Relaxation rate of a birth–death process with pairwise autocatalysis

A count n = 0, 1, 2, … rises by one at rate b(n) = 12 + 0.1n(n − 1) (inflow + pairwise autocatalysis) and falls by one at rate d(n) = 0.2n(n + 4) (recombination with an excess partner). Bound the generator's gap Δ, with no cut-off on n.

Bounds are rounded outwards (lower ones down, upper ones up), and the constant B in Hardy's inequality is rounded up. Percentages come from the printed bounds.

For any observable f, the differences f(n+1) − f(n) decay under a tridiagonal matrix whose row n is −d(n), a(n) = b(n) + d(n+1), −b(n+1). Constants drop out, so its lowest level is Δ. A positive trial vector with successive ratios v(n) gives Chen's Barta-type bound Δ ≥ inf κ(n), κ = a(n) − d(n)/v(n−1) − b(n+1)v(n).
With v = 1, κ = 0.2n + 1, and runs 1, 1.2, 1.4, 1.6, 1.8, 2, …. Its least value is at n = 0, so Δ ≥ 1.

From π(n+1)/π(n) = b(n)/d(n+1), the equilibrium π runs 0.00027, 0.0032, 0.0161, 0.0469, 0.0923, 0.1354, 0.1580, 0.1539, 0.1299, 0.0977, 0.0670, 0.0426, 0.0255, 0.0146, 0.0080, 0.0042, 0.0022, …, with median 7. Hardy's inequality gives Δ ≥ 1/(4B), where B is the largest product of a tail's probability and the resistance Σ1/(πb) between it and the median. From the unrounded π, the largest on each side are 0.159 × 1.77 for n ≤ 4 and 0.166 × 1.37 for n ≥ 10. So Δ ≥ 1/(4 × 0.282) ≥ 0.886.

To force κ ≥ x, take p(n) = b(n+1)v(n) from the pivots p(n) = a(n) − x − b(n)d(n)/p(n−1):
n | b | d | a | p at x = 2.4, rounded down | at 2.41, up
0 | 12 | 0 | 13 | 10.6 | 10.59
1 | 12 | 1 | 14.4 | 10.867 | 10.857
2 | 12.2 | 2.4 | 16.4 | 11.305 | 11.294
3 | 12.6 | 4.2 | 19 | 11.918 | 11.905
4 | 13.2 | 6.4 | 22.2 | 12.711 | 12.694
5 | 14 | 9 | 26 | 13.687 | 13.665
6 | 15 | 12 | 30.4 | 14.848 | 14.818
7 | 16.2 | 15.4 | 35.4 | 16.197 | 16.154
8 | 17.6 | 19.2 | 41 | 17.736 | 17.672
9 | 19.2 | 23.4 | 47.2 | 19.468 | 19.367
10 | 21 | 28 | 54 | 21.396 | 21.23
11 | 23 | 33 | 61.4 | 23.526 | 23.239
12 | 25.2 | 38.4 | 69.4 | 25.867 | 25.35
13 | 27.6 | 44.2 | 78 | 28.438 | 27.467
14 | 30.2 | 50.4 | 87.2 | 31.277 | 29.376
15 | 33 | 57 | 97 | 34.459 | 30.559
16 | 36 | 64 | 107.4 | 38.137 | 29.595
17 | 39.2 | 71.4 | 118.4 | 42.609 | 21.418
18 | 42.6 | 79.2 | 130 | – | −29.937
As p(17) ≥ b(18), continue with v = 1. Then κ(18 + j) − 2.4 ≥ 0.2j + 2.2 ≥ 0, so Δ ≥ 2.4. The pivot −29.937 shows that a finite block has a level at or below 2.41, so Δ ≤ 2.41.

The same two tests, with x optimized:
pivots kept | tail v | Δ ≥ | Δ ≤ | width over the best upper bound | seconds
4 | 1 | 1.53 | 6.84 | 221% | 0.02
8 | 1 | 2.07 | 3.70 | 68% | 0.02
12 | 1 | 2.341 | 2.68 | 14% | 0.01
15 | 1 | 2.391 | 2.465 | 3.1% | 0.02
19 | 1 | 2.40142 | 2.4082 | 0.28% | 0.02
23 | 1 | 2.40216 | 2.40262 | 0.019% | 0.02
27 | 1 | 2.40220 | 2.40224 | 0.0017% | 0.02

So 2.40220 ≤ Δ ≤ 2.40224, a width of 0.0017% of the upper bound. Hardy reaches 37% of that bound, and v = 1 reaches 42%. The test function n has ⟨b⟩/Var n ≈ 17.0/6.88, about 1.03 times that bound (uncertified).